Conserved strings in an Ising model with transverse fields on some sites on a pentagon

Each site has a spin ½ with Pauli matrices X, Y, Z, and a string is a product of these. Find the lowest eigenvalue E₀, and the next, of
  (a) H = −2Z₁Z₂ − 2Z₁Z₅ − 2Z₂Z₃ − 2Z₃Z₄ − 2Z₄Z₅ − 3X₅
  (b) H = 4Z₁Z₂ + 4Z₁Z₅ + 4Z₂Z₃ + 4Z₃Z₄ + 4Z₄Z₅ − 3X₃
  (c) H = 3Z₁Z₂ + 3Z₁Z₅ + 3Z₂Z₃ + 3Z₃Z₄ + 3Z₄Z₅ − 2X₃
  (d) H = Z₁Z₂ + Z₁Z₅ + Z₂Z₃ + Z₃Z₄ + Z₄Z₅ − X₁ − 2X₄

Lower bounds are rounded down. Percentages come from the rounded numbers as printed.

(a) A sum Σ aP of mutually anticommuting strings squares to Σ a², so it is at least −√(Σ a²). Splitting the terms into such groups,
  −3X₅ − 2Z₁Z₅ ≥ −√(9 + 4) = −√13
  −2Z₁Z₂ − 2Z₂Z₃ − 2Z₃Z₄ − 2Z₄Z₅ ≥ −8 (term by term)
and E₀ ≥ −8 − √13 ≥ −11.6056.

The independent strings q₁ = Z₁Z₂, q₂ = Z₂Z₃ and q₃ = Z₁Z₄ commute with each other and with every term, so each can be set to ±1. Since Z₄Z₅ = q₃·Z₁Z₅, Z₁Z₂ = q₁, Z₂Z₃ = q₂, Z₃Z₄ = q₁q₂q₃,
  H = −2q₁ − 2q₂ − 2q₁q₂q₃ + (−2 − 2q₃)Z₁Z₅ − 3X₅.
Here Z₁Z₅ and X₅ anticommute. In a sector their sum is traceless, and gives a square root with either sign.

Each row is a sector. Its lowest level is the constant, if any, minus the length of each vector of coefficients.
q₁ q₂ q₃ | constant | coefficients of Z₁Z₅, X₅ | lowest level
+ + + | −6 | (−4, −3) | −11
+ + − | −2 | (0, −3) | −5
+ − + | 2 | (−4, −3) | −3
+ − − | −2 | (0, −3) | −5
− + + | 2 | (−4, −3) | −3
− + − | −2 | (0, −3) | −5
− − + | 2 | (−4, −3) | −3
− − − | 6 | (0, −3) | 3

Each choice of the q's and of the roots' signs holds two states. So E₀ = −11, with two states. The next level is −5, and the gap is 6. The first bound was 5.5% too low.

(b) Grouping the terms,
  −3X₃ + 4Z₂Z₃ ≥ −√(9 + 16) = −5
  4Z₁Z₂ + 4Z₃Z₄ + 4Z₁Z₅ + 4Z₄Z₅ ≥ −16 (term by term)
and E₀ ≥ −21.

The independent strings q₁ = Z₁Z₂, q₂ = Z₂Z₄ and q₃ = Z₁Z₅ commute with each other and with every term, so each can be set to ±1. Since Z₃Z₄ = q₂·Z₂Z₃, Z₁Z₂ = q₁, Z₁Z₅ = q₃, Z₄Z₅ = q₁q₂q₃,
  H = 4q₁ + 4q₃ + 4q₁q₂q₃ + (4 + 4q₂)Z₂Z₃ − 3X₃.
Here Z₂Z₃ and X₃ anticommute. In a sector their sum is traceless, and gives a square root with either sign.

q₁ q₂ q₃ | constant | coefficients of Z₂Z₃, X₃ | lowest level
+ + + | 12 | (8, −3) | 12 − √73 ≈ 3.456
+ + − | −4 | (8, −3) | −4 − √73 ≈ −12.544
+ − + | 4 | (0, −3) | 1
+ − − | 4 | (0, −3) | 1
− + + | −4 | (8, −3) | −4 − √73 ≈ −12.544
− + − | −4 | (8, −3) | −4 − √73 ≈ −12.544
− − + | 4 | (0, −3) | 1
− − − | −12 | (0, −3) | −15

Each choice of the q's and of the roots' signs holds two states. So E₀ = −15, with two states. The next level is −4 − √73, and the gap is 11 − √73 ≈ 2.4560. The first bound was 40% too low.

(c) Grouping the terms,
  −2X₃ + 3Z₂Z₃ ≥ −√(4 + 9) = −√13
  3Z₁Z₂ + 3Z₃Z₄ + 3Z₁Z₅ + 3Z₄Z₅ ≥ −12 (term by term)
and E₀ ≥ −12 − √13 ≥ −15.6056.

As before,
  H = 3q₁ + 3q₃ + 3q₁q₂q₃ + (3 + 3q₂)Z₂Z₃ − 2X₃.

q₁ q₂ q₃ | constant | coefficients of Z₂Z₃, X₃ | lowest level
+ + + | 9 | (6, −2) | 9 − 2√10 ≈ 2.675
+ + − | −3 | (6, −2) | −3 − 2√10 ≈ −9.325
+ − + | 3 | (0, −2) | 1
+ − − | 3 | (0, −2) | 1
− + + | −3 | (6, −2) | −3 − 2√10 ≈ −9.325
− + − | −3 | (6, −2) | −3 − 2√10 ≈ −9.325
− − + | 3 | (0, −2) | 1
− − − | −9 | (0, −2) | −11

Each choice of the q's and of the roots' signs holds two states. So E₀ = −11, with two states. The next level is −3 − 2√10, and the gap is 8 − 2√10 ≈ 1.6754. The first bound was 42% too low.

(d) Grouping the terms,
  −X₁ + Z₁Z₂ ≥ −√(1 + 1) = −√2
  −2X₄ + Z₃Z₄ ≥ −√(4 + 1) = −√5
  Z₂Z₃ + Z₁Z₅ + Z₄Z₅ ≥ −3 (term by term)
and E₀ ≥ −3 − √2 − √5 ≥ −6.6503.

The independent strings q₁ = Z₂Z₃ and q₂ = Z₂Z₅ commute with each other and with every term, so each can be set to ±1. Since Z₁Z₅ = q₂·Z₁Z₂, Z₄Z₅ = q₁q₂·Z₃Z₄, Z₂Z₃ = q₁,
  H = q₁ + (1 + q₂)Z₁Z₂ − X₁ + (1 + q₁q₂)Z₃Z₄ − 2X₄.
Here Z₁Z₂ and X₁ anticommute, and Z₃Z₄ and X₄ anticommute, while the two groups commute. In a sector both groups and their product are traceless, so each gives a square root with either sign.

q₁ q₂ | constant | coefficients of Z₁Z₂, X₁ | coefficients of Z₃Z₄, X₄ | lowest level
+ + | 1 | (2, −1) | (2, −2) | 1 − 2√2 − √5 ≈ −4.064
+ − | 1 | (0, −1) | (0, −2) | −2
− + | −1 | (2, −1) | (0, −2) | −3 − √5 ≈ −5.236
− − | −1 | (0, −1) | (2, −2) | −2 − 2√2 ≈ −4.828

Each choice of the q's and of the roots' signs holds two states. So E₀ = −3 − √5 ≈ −5.2361, with two states. The next level is −2 − 2√2, and the gap is 1 − 2√2 + √5 ≈ 0.4076. The first bound was 27% too low.